Enclosing the natural occupation numbers of hydrazine

Hydrazine, H₄N₂, has the SMILES NN, whose order numbers its heavy atoms. The conformer taken has these (x, y, z) in Å and their images under x → −x and (y, z) → (−y, −z): N1 (0, −0.10, −0.74), H on N1 (0.80, 0.46, −1.05). Ĥ is the Coulomb Hamiltonian of 10 electrons (8 more are frozen) in 8 orbitals: 1au² 3ag² 1bg² 3bu² 4ag² of Hartree–Fock (RHF) in cc-pVDZ, and the span of their 3 most occupied MP2 natural virtuals. Its rounded integrals define a finite-basis problem, not the continuum one. Energies are in mEh, with totals counted from E(RHF) = −111.180 Eh. The Fock levels are 1au −684 (39% on H), 3ag −571, 1bg −556 (47% on H), 3bu −536, 4ag −360, 4bu 545, 2bg 679 (53% on H) and 2au 687 (61% on H). Percentages are uncertified weights of orbitals on atoms (all H together) and, below, of vectors in excitations i → a of the RHF determinant (only the largest are listed).

ψ is the lowest of 312 ¹Ag states (in C₂h), and n₁ ≥ … ≥ n₈ are the eigenvalues of its spin-summed one-electron density matrix. Given sharp floors L under its energy and β under the next level, bound them from the energies E and occupations of trial states φ: the normalized Møller–Plesset wavefunctions through a given order. Bounds are rounded outwards. Widths are taken from the printed bounds; other table entries, intermediate steps and diagnostics use unrounded values.

As an exception, sums of occupations come from their rounded bounds. The margin (±) from Weyl's inequality is rounded up.

The second ¹Ag level (91% 3bu → 4bu), rounded down, is β = 549. A verified Cholesky factorization of Ĥ − β plus a rank-one term proves that only ψ lies below it (this step needs the whole matrix, and is not timed below). A converged Temple bound gives L ≈ −55.7713. By Eckart, the angle between φ and ψ has sin²θ ≤ (E − L)/(β − L). Half of any orbital's occupation is a probability, sin²α, and no measurement separates two states by more than their angle, so α moves by at most θ. By min–max this holds for each n_k.

Order 2 lies 0.60422 above L, so θ ≤ arcsin √(0.60422/604.771) ≈ 0.03162. Its n₆ = 0.0250 has α = 0.1120, so ψ's lies between 2 sin²(0.1120 − θ) and 2 sin²(0.1120 + θ), in [0.012, 0.041]. Its n₅ = 1.9772 has α = 1.4638, so ψ's lies between 2 sin²(1.4638 − θ) and 2 sin²(1.4638 + θ), in [1.961, 1.989]. Weyl's inequality with the trace distance gives only n₆ = 0.0250 ± 0.0633, which does not even prove it positive. The last column divides by the uncertified true n₆ = 0.0296.
φ | dimension | ms to find φ | E − L | θ ≤ | true θ (uncertified) | n₅ of φ | of ψ | n₆ of φ | of ψ | width/n₆
RHF | 1 | <0.1 | 55.8 | 0.309 | 0.18 | 2 | [1.815, 2] | 0 | [0, 0.185] | 6.2
order 1 | 40 | 0.3 | 4.74 | 0.0887 | 0.055 | 1.9851 | [1.939, 2] | 0.0162 | [0, 0.064] | 2.2
order 2 | 241 | 0.4 | 0.604 | 0.0317 | 0.020 | 1.9772 | [1.961, 1.989] | 0.0250 | [0.012, 0.041] | 0.98
order 3 | 312 | 0.4 | 0.0892 | 0.0122 | 0.0080 | 1.9745 | [1.968, 1.980] | 0.0280 | [0.022, 0.034] | 0.41
order 4 | 312 | 0.5 | 0.0144 | 0.00489 | 0.0034 | 1.9736 | [1.9713, 1.9758] | 0.0290 | [0.0267, 0.0314] | 0.16
order 6 | 312 | 0.5 | 0.000462 | 0.000875 | 0.00067 | 1.9731 | [1.97270, 1.97351] | 0.0295 | [0.02911, 0.02996] | 0.029

With order 6's θ ≤ 0.000875:
occupation | φ's natural orbital | in φ | α | in ψ
n₁ | 100% 3bu | 1.99679 | 1.53075 | [1.99665, 1.99694]
n₂ | 83% 4ag | 1.99576 | 1.52471 | [1.99559, 1.99592]
n₃ | 100% 1au | 1.98600 | 1.48703 | [1.98570, 1.98629]
n₄ | 100% 1bg | 1.98490 | 1.48379 | [1.98459, 1.98520]
n₅ | 83% 3ag | 1.97311 | 1.45457 | [1.97270, 1.97351]
n₆ | 100% 4bu | 0.02953 | 0.12182 | [0.02911, 0.02996]
n₇ | 100% 2bg | 0.01752 | 0.09374 | [0.01720, 0.01786]
n₈ | 100% 2au | 0.01639 | 0.09065 | [0.01607, 0.01671]

The weak occupations, from n₆ on, add up to [0.0623, 0.0646], while 10 less the others gives [0.0621, 0.0648]. Between 0.02 and 1.98, a common rule for choosing active orbitals, lie n₅ to n₆, and provably no others. Lowering L by 0.1 would widen n₆ to [0.023, 0.037], by 1 to [0.013, 0.053] and by 10 to [0, 0.123].

Varying N1–N2 (moving its two sides rigidly), with new orbitals, order 6 gives:
N1–N2 | E − L | β − L | θ ≤ | n₅ of φ | of ψ | n₆ of φ | of ψ
1.30 Å | 0.000108 | 824 | 0.000362 | 1.9848 (1bg) | [1.98463, 1.98490] | 0.0175 (2bg) | [0.01739, 0.01767]
1.49 Å | 0.000462 | 605 | 0.000875 | 1.9731 (3ag) | [1.97270, 1.97351] | 0.0295 (4bu) | [0.02911, 0.02996]
1.60 Å | 0.00128 | 497 | 0.00161 | 1.9602 (3ag) | [1.9593, 1.9612] | 0.0423 (4bu) | [0.0414, 0.0433]
1.80 Å | 0.00749 | 344 | 0.00467 | 1.9226 (3ag) | [1.9189, 1.9262] | 0.0800 (4bu) | [0.0763, 0.0837]

So n₆ rises at each step from 1.30 Å to 1.80 Å.